Ground-state bootstrap of two coupled Kerr oscillators with two-photon driving

Bosonic modes a and b have, with no cut-off on the number of quanta,
  H = a†²a² + 2a†a + (a†² + a²) + 2b†²b² − 3b†b + 3(b†² + b²) + (a†²b + b†a²) − 2(a†b + b†a).
Bound its lowest eigenvalue E₀ on both sides.

Bounds, including derived ones, are rounded outwards (lower ones down, upper ones up). Widths and growth factors come from the printed numbers.

Means are taken in a ground state, averaged over complex conjugation, so they are real. The equations of motion are
  [a, H] = 2a†a² + 2a†b + 2a† + 2a − 2b
  [b, H] = 4b†b² + a² − 2a + 6b† − 3b
Stationarity, ⟨[O, H]⟩ = 0, gives
  O = a: 2⟨a†a²⟩ + 2⟨b†a⟩ + 4⟨a⟩ − 2⟨b⟩ = 0
  O = b: 4⟨b†b²⟩ + ⟨a²⟩ − 2⟨a⟩ + 3⟨b⟩ = 0
  O = a²: 4⟨a†a³⟩ + 4⟨a†ab⟩ + 6⟨a²⟩ + 4⟨a†a⟩ − 4⟨ab⟩ + 2⟨b⟩ + 2 = 0
  O = a†b: −2⟨a†b†a²⟩ + 4⟨b†²ab⟩ + ⟨a†a²⟩ − 2⟨b†ab⟩ − 2⟨a†a⟩ + 4⟨ab⟩ − 5⟨b†a⟩ + 2⟨b†b⟩ = 0
  O = ab: 2⟨a†a²b⟩ + 4⟨b†ab²⟩ + ⟨a³⟩ + 2⟨b†²a⟩ − 2⟨a²⟩ − ⟨ab⟩ + 8⟨b†a⟩ − 2⟨b²⟩ = 0
No operator lowers the ground energy, so ⟨O†[H, O]⟩ ≥ 0:
  O = a: −2⟨a†²a²⟩ − 2⟨b†a²⟩ − 2⟨a²⟩ − 2⟨a†a⟩ + 2⟨b†a⟩ ≥ 0
  O = a†: 2⟨a†²a²⟩ + 2⟨b†a²⟩ + 2⟨a²⟩ + 6⟨a†a⟩ − 2⟨b†a⟩ + 2 ≥ 0
  O = b: −4⟨b†²b²⟩ − ⟨b†a²⟩ + 2⟨b†a⟩ − 6⟨b²⟩ + 3⟨b†b⟩ ≥ 0
  O = b†: 4⟨b†²b²⟩ + ⟨b†a²⟩ − 2⟨b†a⟩ + 6⟨b²⟩ + 5⟨b†b⟩ − 3 ≥ 0
  O = a†a: −4⟨b†a²⟩ − 4⟨a²⟩ + 2⟨b†a⟩ ≥ 0
  O = a†b: 2⟨a†²b†a²b⟩ − 4⟨a†b†²ab²⟩ − ⟨a†b†a³⟩ + 2⟨b†²a²b⟩ + 2⟨a†b†a²⟩ + 2⟨b†a²b⟩ − 6⟨a†ab²⟩ + 9⟨a†b†ab⟩ − 2⟨b†²ab⟩ − 4⟨b†²b²⟩ − ⟨b†a²⟩ + 2⟨b†a⟩ − 6⟨b²⟩ + 5⟨b†b⟩ ≥ 0

By themselves, squares O†O with O above degree 2 add nothing, since their leading terms can't cancel. They count in the rows that impose both ⟨O†O⟩ ≥ 0 and ⟨O†[H, O]⟩ ≥ 0. The table has the least and greatest ⟨H⟩ that the constraints allow, for all O up to a degree, from exactly checked semidefinite duals. The width between them is relative to 0.485, the best upper bound's gain over the best coherent state, whose energy is about −17.839.

constraints | free moments | lower | upper | width | seconds
squares only | 37 | −18.557 | none | — | 0.05
both, degree 2 | 55 | −18.554 | −6.288 | 25 | 0.2
both, degree 3 | 126 | −18.336 | −18.158 | 0.37 | 2
both, degree 4 | 236 | −18.324300 | −18.32388 | 8.7×10⁻⁴ | 19

A trial state with 30 oscillator states a mode gives E₀ ≤ −18.324250. With constraints left out at degree 3, each bound's distance from the opposite end of the best interval, [−18.324300, −18.324250], grows by the factor in brackets:

restriction | lower | upper
O above degree 2 only annihilates | −18.431 (×9.1) | −13.610 (×28)
O above degree 2 has at most one creation operator | −18.362 (×3.2) | −16.743 (×9.5)
no O above degree 2 mixes modes | −18.404 (×6.8) | −15.381 (×18)
⟨O†[H, O]⟩ ≥ 0 only to degree 2, stationarity kept | −18.345 (×1.8) | −17.577 (×4.5)
⟨O†O⟩ only to degree 2 | −18.428 (×8.8) | −14.975 (×20)

With ⟨H⟩ at most the trial state's energy, the constraints bound other means, beside uncertified values.

mean of | certified at degree 3 | an optimum with squares only
a†a | [2.048, 2.070] | 2.05
b†b | [2.983, 2.998] | 3.01
a†²a² | [4.135, 4.169] | 4.11
a† + a | [−1.083, −1.066] | −1.06
a†² + a² | [−2.847, −2.828] | −2.81
a†b + b†a | [4.528, 4.565] | 4.55
a†b† + ab | [−4.548, −4.522] | −4.52
a†b†ab | [6.012, 6.062] | 6.01

The best coherent state, rounded to a = −0.5 + 1.3i and b = 1.7i, gives E₀ ≤ −17.802. The ratio ⟨a†²a²⟩/⟨a†a⟩² is in [0.965, 0.994], so the number distribution is narrower than Poisson's. The covariance of a†a and b†b is negative, in [−0.20, −0.04].